Is there a gap in a qutrit chain with the moves 01 ↔ 21 and 20 ↔ 22?

Each site of an infinite chain has the states |0⟩, |1⟩, |2⟩, and H = Σhᵢ, where hᵢ acts on 2 consecutive sites as P₁ + P₂, with orthogonal projectors on
P₁: 3|01⟩ − |21⟩
P₂: 2|20⟩ − |22⟩
Bound Δ, the infimum of the positive spectrum over all finite defects and domain walls between zero-energy states.

All bounds are rounded outwards (lower ones down, upper ones up). The percentage width comes from the printed bounds.

The moves conserve the count N(1). Up to period 3, the repeating patterns on which no term acts are 0 and 1.

Upper bounds. H maps a finite defect in such patterns only to other shapes and positions of it, and any positive level among these is at least Δ. A search of hundreds of defects for low levels gave these examples:
- …000 20 111… and …000 22 111… form a closed class, which stays in place. On it 10H = [[17,−7], [−7,3]]. Here the lowest level is (10 − 7√2)/10 ≤ 0.01006.
- …000 200 111…, …000 220 111…, …000 202 111… and …000 222 111… form a closed class, which stays in place. On it 10H = [[17,−4,−3,0], [−4,19,0,−7], [−3,0,9,−4], [0,−7,−4,5]]. Here the lowest level is at most 0.008452, a root of 250x³ − 1000x² + 955x − 8.
- …000 2000 111… belongs to a closed class of 8 shapes, which stays in place. Here the lowest level is at most 0.0083752.

On 3 sites, h₁+h₂ splits the strings on which it acts into connected classes:
001 021 (and 6 more with this spectrum): [[9,−3], [−3,1]]/10, eigenvalues 0, 1
200 202 220 222: [[4,0,−2,0], [0,4,0,−2], [−2,0,5,−2], [0,−2,−2,2]]/5, characteristic polynomial x(x − 1)(5x² − 10x + 4), eigenvalues 0, (5 − √5)/5, 1, (5 + √5)/5
201 221: [[17,−7], [−7,3]]/10, characteristic polynomial 50x² − 100x + 1, eigenvalues (10 − 7√2)/10, (10 + 7√2)/10

Lower bounds. Let εₘ be the least nonzero level of m consecutive terms with open ends. Terms more than 1 apart commute, so their products are ≥ 0, and ‖h‖ ≤ 1. Squaring the block and adding its translates, as Knabe did, then gives Δ ≥ (mεₘ − 1)/(m − 1), which no length below makes positive. More flexibly, a semidefinite program makes Σᵢⱼhᵢhⱼ/(m − |i − j|) − γΣhᵢ/m + Y⊗1 − 1⊗Y ≥ 0 on the block, where Y acts on the excited states of m − 1 terms, within each class of strings that they connect. Over all translates Y cancels and only distant products are missing, so H² ≥ γH and Δ ≥ γ.
m | largest matrix | εₘ ≥ | in the class of | unknowns in Y | γ | seconds
2 | 4 | 0.0100 | 201 | 2 | fails (≈ −0.11) | 0.02
3 | 8 | 0.00845 | 2001 | 16 | 0.00342 | 0.1
4 | 16 | 0.00837 | 20001 | 94 | 0.00818 | 0.3
5 | 32 | 0.00837 | 200001 | 480 | 0.008358 | 1
6 | 64 | 0.00837 | 2000001 | 2294 | 0.0083682 | 7
7 | 128 | 0.00836 | 20000001 | – | not run | 0.4
8 | 256 | 0.00836 | 200000001 | – | not run | 0.9

What mattered at m = 5. Each version of that inequality is limited by a worst block state (uncertified), whose products at distance 0, 1, … add up to about the best γ, in units of its energy. With Y = 0 it has 15, 30, 27, 20, 8% of its energy on successive terms (averaged over degenerate states), whereas Y forces equal shares.
version | % of its energy in the leading parts of h | products by distance | γ
Y = 0 | P₁: 50, P₂: 50 | 1.000, −1.237, ≈0, ≈0, ≈0 | none
no products beyond distance 1 | P₂: 58, P₁: 42 | 1.000, −1.086 | none
full | P₂: 55, P₁: 45 | 1.0000, −1.0397, 0.0463, 0.0017, 0.0001 | 0.008358

So 0.0083682 ≤ Δ ≤ 0.0083752, a width of 0.084% of the upper bound.